Casimir inequalities for a spin-½ Heisenberg strip with four sites and one square per cell

Each cell n ∈ ℤ has spins aₙ, bₙ, cₙ and dₙ of length ½ (ħ = 1), and

H = Σₙ [aₙ·bₙ + aₙ·cₙ + aₙ·aₙ₊₁ + bₙ·dₙ + cₙ·dₙ].

Bound the ground-state energy per cell, e, in exact rationals by adding angular momenta.

Bounds and percentage ranges are rounded outwards (lower ends down, upper ends up). The gap and percentages come from the printed bounds.

Averaged over n, let x = ⟨aₙ·bₙ + aₙ·cₙ⟩/2, y = ⟨aₙ·aₙ₊₁⟩ and z = ⟨bₙ·dₙ + cₙ·dₙ⟩/2, so that e = 2x + y + 2z. A block here is two groups of spins, with one coupling inside each and one between them. The pairs in a group of total length A add up to [A(A + 1) − Σs(s + 1)]/2, and groups of lengths A ≥ B have a scalar product in [−B(A + 1), AB]. A block's lowest level, averaged over its images under the lattice's symmetries, is a linear inequality on the means, and a linear program combines these.

Single bonds give x ≥ −3/4, y ≥ −3/4 and z ≥ −3/4, so e ≥ −3/2 − 3/4 − 3/2 = −15/4 = −3.75.

Blocks of three spins:
- a₁·(b₁ + c₁) ≥ −½×(1 + 1), so x ≥ −1/2 (the last optimum had −3/4).
- a₂·(a₁ + a₃) ≥ −½×(1 + 1), so y ≥ −1/2 (was −3/4).
- d₁·(b₁ + c₁) ≥ −½×(1 + 1), so z ≥ −1/2 (was −3/4).
Then e = 2x + y + 2z ≥ −1 − 1/2 − 1 = −5/2 = −2.5. An optimal point is x = −1/2, y = −1/2, z = −1/2.

Blocks of four spins:
- a₁·(b₁ + c₁ + a₂) ≥ −½×(3/2 + 1), so 2x + y ≥ −5/4 (was −3/2).
Then e = (2x + y) + 2z ≥ −5/4 − 1 = −9/4 = −2.25. An optimal point is x = −5/12, y = −5/12, z = −1/2. Such blocks of five or six gain nothing in x, y and z alone.

All two-group blocks of up to six among nine consecutive spins (ordered a₁, b₁, c₁, d₁, a₂, …), with 18 unknowns, stay at −9/4.

From above, take products of blocks in which two groups at full length are coupled to their least total spin. The projection theorem gives the moments, and a bond between blocks has their product. Periods of 1 and 2 cells were searched.
- Single spins, repeated every two cells: point a₁, d₁, b₂, c₂ up and b₁, c₁, a₂, d₂ down. Then x = −1/4, y = −1/4 and z = −1/4, so e ≤ −5/4 = −1.25.
- Pairs, repeated every cell: couple a₁ with b₁ to a singlet, so that ⟨a₁·b₁⟩ = −3/4; likewise c₁ with d₁. Then x = (−3/4 + 0)/2 = −3/8, y = 0 and z = (−3/4 + 0)/2 = −3/8, so e ≤ −3/2 = −1.5.
- Up to five spins, repeated every cell: couple a₁ + d₁ (spin 1) with b₁ + c₁ (spin 1) to a singlet, so that, for example, ⟨a₁·b₁⟩ = −1/2. Then x = −1/2, y = 0 and z = −1/2, so e ≤ −2.

Numerically, locally translation-invariant density matrices on 11 spins certify e ≥ −2.097 (1 s for the best cluster tried), and a matrix-product state of bond dimension 32 certifies e ≤ −2.085 (0.8 s). The gap between the rational bounds −9/4 and −2 is 0.250, about 12% of |e| ≈ 2.085. By the numerical bounds, the rational lower bound's own error is 61 to 66% of that gap.

The matrix-product state has x = −0.4559, y = −0.1767 and z = −0.4986 (uncertified). Its excess over −9/4 is the sum of each inequality's slack times its multiplier:

inequality | slack | multiplier | product
2x + y ≥ −5/4 | 0.1615 | 1 | 0.1615
z ≥ −1/2 | 0.0014 | 2 | 0.0028

These products, from the rounded means, add up to 0.1643.